From D towards DQG, one inequality at a time: phosphorus pentafluoride (PF₅), (4e, 4o)

The model geometry is D3h, with these bond lengths in Å: P–F1, P–F4, P–F5 1.56; P–F2, P–F3 1.59. H is the Coulomb Hamiltonian of 4 electrons in the 4 natural orbitals of a ¹A₁ CASSCF/def2-SVP solution, with 28 inner orbitals (13 a₁, 2 a₂, 7 b₁, 6 b₂) kept full. This finite model is defined by its integrals in double precision, and its lower bounds say nothing about the continuum.

Orbitals (C2v labels; main atomic weights):
1 (b₂): σ(P–F2, P–F3); F2/F3 2p 72%, P 3p 20%
2 (a₁): σ(P–F2, P–F3); F2/F3 2p 76%, P 3s 9%
3 (b₂): σ*(P–F2, P–F3); P 3p 50%, F2/F3 2p 15%, non-valence 23%
4 (a₁): σ*(P–F); P 3s 37%, F2/F3 2p 12%, non-valence 35%

The determinant Φ with occupations |2200⟩ lies at −837.5334 hartree. E is H's lowest singlet eigenvalue, in millihartree (mEh) from there, and −E will be called the correlation energy. Starting from the D lower bound, how much does each short violated inequality of type Q or G buy?

Energy bounds are rounded outwards (lower ones down, upper ones up). The gaps and percentages that follow come from the printed numbers.

⟨H⟩ is linear in the one- and two-electron density matrices (the moments), so its minimum under conditions that every state obeys is a lower bound, here certified in interval arithmetic. The minimizing moments are called the optimum. With annihilators a, occupations n = a†a and their total N, ⟨B†B⟩ ≥ 0 for any linear combination B of monomials aa (D), a†a† (Q) or a†a (G). The moments are spin-invariant, and obey the sum rules ⟨X(N − 4)⟩ = ⟨XS_z⟩ = 0 for X = 1 or a†a.

Full CI (12 ¹A₁ functions) gives a state Ψ with the leading weights |2200⟩ 0.9836, |1111⟩ 0.0081, |0220⟩ 0.0022, |2002⟩ 0.0021, |2020⟩ 0.0020, |0202⟩ 0.0018 and occupations 1.984, 1.983, 0.017, 0.016. Ψ proves E ≤ −39.5023 and is numerically exact, so a lower bound's gap to that is its own slack. D gives E ≥ −1397.6, a gap of 3438% of the correlation energy, and DQG gives E ≥ −39.5097 (0.019%, in 0.06 s). Each step below finds a few monomials that expose a violation in the last optimum, imposes the condition on all their combinations (a small block of its matrix), and minimizes again. Progress is given as a share of the way from D to DQG. Moments are uncertified, and those of the D optimum include the occupations 1.942, 1.945, 0.058, 0.056.

Step 1. The optimum violates G on orbitals 1, 2 [σ(P–F2, P–F3)]. Take B₁ = a†₁↑a₂↑ and B₂ = a†₂↓a₁↓.
rounded mean of | Ψ | D
B₁†B₁ = (1−n₁↑)n₂↑ = n₂↑ − n₁↑n₂↑ | 0.008 | 0.029
B₂†B₂ = n₁↓(1−n₂↓) = n₁↓ − n₁↓n₂↓ | 0.008 | 0.027
B₁†B₂ = a†₂↑a₁↑a†₂↓a₁↓ = a†₂↑a†₂↓a₁↓a₁↑ | 0.004 | −1.415
In the last column the cross term's size exceeds the Cauchy–Schwarz limit √(0.029×0.027) = 0.028. For B = B₁ + B₂, ⟨B†B⟩ = 0.029 + 0.027 − 2×1.415 = −2.774, against 0.024 in Ψ. Then E ≥ −517.7, up by 879.9, and 65% of the way.

Step 2. The optimum violates Q on orbitals 1, 2 [σ(P–F2, P–F3)]. For B = a†₁↑a†₂↓, B†B = (1−n₁↑)(1−n₂↓) = 1 − n₁↑ − n₂↓ + n₁↑n₂↓ has the mean 0.004 in Ψ, but −0.436 in that optimum. Then E ≥ −220.9, up by 296.8, and 87% of the way.

Step 3. The optimum violates G on orbitals 1, 2 [σ(P–F2, P–F3)] and 3 [σ*(P–F2, P–F3)]. Take B₁ = a†₁↑a₂↑ and B₂ = a†₂↓a₃↓.
rounded mean of | Ψ | after step 2
B₁†B₁ = (1−n₁↑)n₂↑ = n₂↑ − n₁↑n₂↑ | 0.008 | 0.083
B₂†B₂ = (1−n₂↓)n₃↓ = n₃↓ − n₂↓n₃↓ | 0.004 | 0.064
B₁†B₂ = a†₂↑a₁↑a†₂↓a₃↓ = a†₂↑a†₂↓a₃↓a₁↑ | 0.000 | 0.242
In the last column the cross term's size exceeds the Cauchy–Schwarz limit √(0.083×0.064) = 0.073. For B = B₁ − B₂, ⟨B†B⟩ = 0.083 + 0.064 − 2×0.242 = −0.337, against 0.012 in Ψ. Then E ≥ −173.3, up by 47.6, and 90% of the way.

Step 4. The optimum violates G on orbitals 1, 2 [σ(P–F2, P–F3)] and 4 [σ*(P–F)]. Take B₁ = a†₁↑a₄↑ and B₂ = a†₂↓a₁↓.
rounded mean of | Ψ | after step 3
B₁†B₁ = (1−n₁↑)n₄↑ = n₄↑ − n₁↑n₄↑ | 0.004 | 0.068
B₂†B₂ = n₁↓(1−n₂↓) = n₁↓ − n₁↓n₂↓ | 0.008 | 0.062
B₁†B₂ = a†₄↑a₁↑a†₂↓a₁↓ = −a†₂↓a†₄↑a₁↓a₁↑ | 0.000 | −0.267
In the last column the cross term's size exceeds the Cauchy–Schwarz limit √(0.068×0.062) = 0.065. For B = B₁ + B₂, ⟨B†B⟩ = 0.068 + 0.062 − 2×0.267 = −0.404, against 0.012 in Ψ. Then E ≥ −107.6, up by 65.7, and 95% of the way.

Step 5. The optimum violates G on orbitals 1, 2 [σ(P–F2, P–F3)] and 3 [σ*(P–F2, P–F3)]. Take B₁ = a†₁↑a₃↓ and B₂ = a†₂↑a₂↓.
rounded mean of | Ψ | after step 4
B₁†B₁ = (1−n₁↑)n₃↓ = n₃↓ − n₁↑n₃↓ | 0.004 | 0.007
B₂†B₂ = (1−n₂↑)n₂↓ = n₂↓ − n₂↑n₂↓ | 0.004 | −0.003
B₁†B₂ = a†₃↓a₁↑a†₂↑a₂↓ = −a†₂↑a†₃↓a₂↓a₁↑ | 0.000 | −0.060
The last column's −0.003 for B₂ is already impossible, and the cross term makes it worse. For B = B₁ + B₂, ⟨B†B⟩ = 0.007 − 0.003 − 2×0.060 = −0.116, against 0.008 in Ψ. Then E ≥ −97.3, up by 10.3, and 96% of the way.

Step 6. The optimum violates G on orbitals 2 [σ(P–F2, P–F3)] and 4 [σ*(P–F)]. Take B₁ = a†₂↑a₂↓ and B₂ = a†₂↑a₄↓.
rounded mean of | Ψ | after step 5
B₁†B₁ = (1−n₂↑)n₂↓ = n₂↓ − n₂↑n₂↓ | 0.004 | 0.002
B₂†B₂ = (1−n₂↑)n₄↓ = n₄↓ − n₂↑n₄↓ | 0.004 | 0.000
B₁†B₂ = (1 − n₂↑)a†₂↓a₄↓ | 0.000 | −0.086
In the last column B₂ has a mean square of about zero, which by Cauchy–Schwarz leaves no room for such a cross term. For B = B₁ + B₂, ⟨B†B⟩ = 0.002 + 0.000 − 2×0.086 = −0.170, against 0.008 in Ψ. Then E ≥ −79.0, up by 18.3, and 97% of the way.

Step 7. The optimum violates G on orbitals 1, 2 [σ(P–F2, P–F3)]. Take B₁ = a†₂↑a₁↓ and B₂ = a†₁↑a₂↓.
rounded mean of | Ψ | after step 6
B₁†B₁ = n₁↓(1−n₂↑) = n₁↓ − n₁↓n₂↑ | 0.004 | 0.009
B₂†B₂ = (1−n₁↑)n₂↓ = n₂↓ − n₁↑n₂↓ | 0.004 | 0.005
B₁†B₂ = a†₁↓a₂↑a†₁↑a₂↓ = −a†₁↑a†₁↓a₂↓a₂↑ | −0.004 | 0.021
In the last column the cross term's size exceeds the Cauchy–Schwarz limit √(0.009×0.005) = 0.007. For B = B₁ − B₂, ⟨B†B⟩ = 0.009 + 0.005 − 2×0.021 = −0.028, against 0.016 in Ψ. Then E ≥ −77.8, up by 1.2, and 97% of the way.

Step 8. The optimum violates G on orbitals 1 [σ(P–F2, P–F3)] and 3 [σ*(P–F2, P–F3)]. Take B₁ = a†₁↑a₃↑ and B₂ = a†₁↓a₃↓.
rounded mean of | Ψ | after step 7
B₁†B₁ = (1−n₁↑)n₃↑ = n₃↑ − n₁↑n₃↑ | 0.004 | 0.001
B₂†B₂ = (1−n₁↓)n₃↓ = n₃↓ − n₁↓n₃↓ | 0.004 | 0.001
B₁†B₂ = a†₃↑a₁↑a†₁↓a₃↓ = −a†₁↓a†₃↑a₃↓a₁↑ | 0.000 | −0.014
In the last column the cross term's size exceeds the Cauchy–Schwarz limit √(0.001×0.001) = 0.001. For B = B₁ + B₂, ⟨B†B⟩ = 0.001 + 0.001 − 2×0.014 = −0.026, against 0.008 in Ψ. Then E ≥ −75.7, up by 2.1, and 97% of the way.

Step 9. The optimum violates Q on orbitals 1, 2 [σ(P–F2, P–F3)] and 3 [σ*(P–F2, P–F3)]. Take B₁ = a†₂↑a†₂↓, B₂ = a†₁↑a†₃↓ and B₃ = a†₁↓a†₃↑.
rounded mean of | Ψ | after step 8
B₁†B₁ = (1−n₂↑)(1−n₂↓) = 1 − n₂↑ − n₂↓ + n₂↑n₂↓ | 0.004 | 0.026
B₂†B₂ = (1−n₁↑)(1−n₃↓) = 1 − n₁↑ − n₃↓ + n₁↑n₃↓ | 0.004 | 0.016
B₃†B₃ = (1−n₁↓)(1−n₃↑) = 1 − n₁↓ − n₃↑ + n₁↓n₃↑ | 0.004 | 0.016
B₁†B₂ = a₂↓a₂↑a†₁↑a†₃↓ = a†₁↑a†₃↓a₂↓a₂↑ | 0.000 | 0.024
B₁†B₃ = a₂↓a₂↑a†₁↓a†₃↑ = a†₁↓a†₃↑a₂↓a₂↑ | 0.000 | −0.024
B₂†B₃ = a₃↓a₁↑a†₁↓a†₃↑ = a†₁↓a†₃↑a₃↓a₁↑ | 0.000 | 0.005
For B = B₁ − B₂ + B₃, the last column gives ⟨B†B⟩ = 0.026 + 0.016 + 0.016 − 2×0.024 − 2×0.024 − 2×0.005 = −0.048, against 0.012 in Ψ. Then E ≥ −71.7, up by 4.0, and 98% of the way.

Step 10. The optimum violates Q on orbitals 1, 2 [σ(P–F2, P–F3)] and 4 [σ*(P–F)]. Take B₁ = a†₁↑a†₂↓ and B₂ = a†₁↑a†₄↓.
rounded mean of | Ψ | after step 9
B₁†B₁ = (1−n₁↑)(1−n₂↓) = 1 − n₁↑ − n₂↓ + n₁↑n₂↓ | 0.004 | 0.001
B₂†B₂ = (1−n₁↑)(1−n₄↓) = 1 − n₁↑ − n₄↓ + n₁↑n₄↓ | 0.004 | −0.001
B₁†B₂ = −(1 − n₁↑)a†₄↓a₂↓ | 0.000 | −0.008
The last column's −0.001 for B₂ is already impossible, and the cross term makes it worse. For B = B₁ + B₂, ⟨B†B⟩ = 0.001 − 0.001 − 2×0.008 = −0.016, against 0.008 in Ψ. Then E ≥ −70.2, up by 1.5, and 98% of the way.

Some later steps, taken in the same way:
step | type | the block's lowest eigenvalue | E ≥ | of the way | gap over −E
15 | Q | −0.0098 | −61.6 | 98% | 56%
20 | G | −0.0046 | −56.5 | 99% | 43%
30 | G | −0.0014 | −51.6 | 99.1% | 31%
40 | G | −0.000008 | −51.0 | 99.2% | 29%

At step 10, withdrawing the block of step 1, 2, 3, 4, 5, 6, 7, 8, 9 or 10 would cost 0.7, under 0.1, under 0.1, 48.9, 23.2, 0.1, 1.1, 0.1, 4.4 or 1.5 mEh. After step 40, the whole matrices still have an eigenvalue of −0.014 in Q and −0.011 in G.